Weighted Anderson clusters for a spin-½ Heisenberg strip with four sites, one pentagon and one pendant spin per cell

Each cell n ∈ ℤ has spins aₙ, bₙ, cₙ and dₙ of length ½ (ħ = 1), and

H = Σₙ [aₙ·bₙ + aₙ·dₙ + cₙ·aₙ₊₁ + cₙ·cₙ₊₁ + dₙ·cₙ₊₁].

Bound the ground-state energy per cell, e, by sharing each coupling among its copies in a finite cluster, equally and then optimally.

Gaps come from the printed, rounded bounds.

If the translates of K add up to H, then e is at least K's lowest level. All bounds are verified and rounded outwards. On the consecutive sites c₁, d₁, a₂, b₂, c₂, d₂ (written c₁…d₂), equal shares give

K = a₂·b₂ + a₂·d₂ + c₁·a₂ + c₁·c₂ + d₁·c₂.

The sectors of K begin at −1.896 for total spin 0 (5 multiplets), −2.188 for 1 (9), −0.857 for 2 (5) and 1.25 for 3 (1). So e ≥ −2.188.

On c₁…c₃, equal shares give

K = (1/2) (a₂·b₂ + a₃·b₃ + c₁·a₂ + c₂·a₃ + c₁·c₂ + c₂·c₃ + d₁·c₂ + d₂·c₃) + a₂·d₂.

The sectors of K begin at −2.0042 for total spin ½ (42 multiplets), −1.890 for 3/2 (48), −1.488 for 5/2 (27), −0.236 for 7/2 (8) and 1.25 for 9/2 (1). So e ≥ −2.005.

The lowest multiplet has ⟨a₂·b₂⟩ = −0.46 and ⟨a₃·b₃⟩ = −0.69; ⟨c₁·a₂⟩ = −0.190 and ⟨c₂·a₃⟩ = −0.221; ⟨c₁·c₂⟩ = −0.32 and ⟨c₂·c₃⟩ = −0.18; ⟨d₁·c₂⟩ = −0.522 and ⟨d₂·c₃⟩ = −0.479. To first order, moving part of a positive coupling to a copy with a higher mean raises the level, though the joint optimum need not follow this for every copy. Optimizing and rounding gives

K = a₂·b₂ + a₂·d₂ + 0.7 c₁·a₂ + 0.3 c₂·a₃ + 0.4 c₁·c₂ + 0.6 c₂·c₃ + 0.6 d₁·c₂ + 0.4 d₂·c₃.

The sectors of K begin at −1.934 for total spin ½, −1.934 for 3/2, −1.805 for 5/2, −0.603 for 7/2 and 1.25 for 9/2. So e ≥ −1.934. These shares leave b₃ out altogether. This cluster's −1.930 in the table below uses the shares before rounding.

Matrix-product states of bond dimension χ give e ≤ −1.403 (χ = 2), −1.719 (χ = 4), −1.797 (χ = 8), −1.815 (χ = 16) and −1.818 (χ = 32 to 48). For 12 of the 28 clusters tried, picked by their results, the table has the lower bound with equal shares, that level's total spin, and the bound with optimized shares. A gap is the distance to −1.818 as a fraction of |e| ≈ 1.818.

cluster | spins | states | equal shares | total spin | gap | optimized | gap | time
c₁…d₂ | 6 | 64 | −2.188 | 1 | 20% | −2.188 | 20% | 0.02 s
c₁…a₃ | 7 | 128 | −2.145 | 3/2 | 18% | −2.141 | 18% | 0.03 s
c₁…b₃ | 8 | 256 | −2.276 | 1 | 25% | −2.140 | 18% | 0.05 s
a₁…a₃ | 9 | 512 | −2.114 | 3/2 | 16% | −2.099 | 15% | 0.08 s
b₁…b₃ | 9 | 512 | −2.276 | degenerate | 25% | −2.140 | 18% | 0.06 s
c₁…c₃ | 9 | 512 | −2.005 | ½ | 10% | −1.930 | 6.2% | 0.08 s
d₁…d₃ | 9 | 512 | −2.129 | ½ | 17% | −2.095 | 15% | 0.07 s
c₁…d₃ | 10 | 1024 | −1.989 | 0 | 9.4% | −1.930 | 6.2% | 0.2 s
c₁…a₄ | 11 | 2048 | −1.986 | ½ | 9.2% | −1.909 | 5.0% | 0.3 s
b₁…a₄ | 12 | 4096 | −1.986 | degenerate | 9.2% | −1.909 | 5.0% | 0.4 s
c₁…c₄ | 13 | 8192 | −1.953 | ½ | 7.4% | −1.870 | 2.9% | 0.7 s
c₁…d₄ | 14 | 16384 | −1.925 | 0 | 5.9% | −1.867 | 2.7% | 2 s

So −1.867 ≤ e ≤ −1.818. The lower bound comes from the row c₁…d₄, whose shares are listed below. Optimized, c₁…a₄ already beats the −1.925 of 14 spins with equal shares. The cluster b₁…b₃, which cuts a₁·b₁, a₁·d₁, c₀·c₁, d₀·c₁ on the left and a₃·d₃, c₂·c₃, d₂·c₃ on the right, leaves an optimized gap of 0.322, which is 2.9 times the 0.112 of c₁…c₃, which cuts a₁·d₁, c₀·c₁, d₀·c₁ on the left and a₃·d₃, c₃·a₄, c₃·c₄ on the right.

On c₁…d₄, the rounded shares below, listed from left to right, prove e ≥ −1.867. At the optimum, some state of the lowest level gives all copies of a term one mean. The means are uncertified.

term | copies' means at equal shares | new shares | common mean at the optimum | trial state
aₙ·bₙ | −0.52, −0.62, −0.47 | 0.5, 0.31, 0.19 | −0.578 | −0.620
aₙ·dₙ | −0.26, −0.27, −0.47 | 0.61, 0.28, 0.11 | −0.291 | −0.259
cₙ·aₙ₊₁ | −0.36, −0.21, −0.23 | 0.32, 0.27, 0.41 | −0.244 | −0.204
cₙ·cₙ₊₁ | −0.32, −0.06, −0.29 | 0.15, 0.51, 0.34 | −0.213 | −0.181
dₙ·cₙ₊₁ | −0.58, −0.55, −0.58 | 0.07, 0.79, 0.14 | −0.542 | −0.555

Periodic rings have the uncertified energies per cell −1.8556 for 3 cells (inside [−1.867, −1.818]) and −1.8136 for 4 (above).

With coupling J on dₙ·cₙ₊₁, the cluster c₁…c₃ has these rounded best shares. The upper bounds use χ ≤ 16.

J | equal-share bound | shares of aₙ·bₙ | cₙ·aₙ₊₁ | cₙ·cₙ₊₁ | dₙ·cₙ₊₁ | e ≥ | e ≤
0.25 | −1.803 | 1, 0 | 0.75, 0.25 | 0.5, 0.5 | 0, 0.25 | −1.638 | −1.555
0.5 | −1.819 | 1, 0 | 0.75, 0.25 | 0.5, 0.5 | 0.25, 0.25 | −1.693 | −1.581
1.5 | −2.288 | 1, 0 | 0.6, 0.4 | 0.4, 0.6 | 0.8, 0.7 | −2.232 | −2.116
2 | −2.609 | 1, 0 | 0.5, 0.5 | 0.4, 0.6 | 1.1, 0.9 | −2.555 | −2.444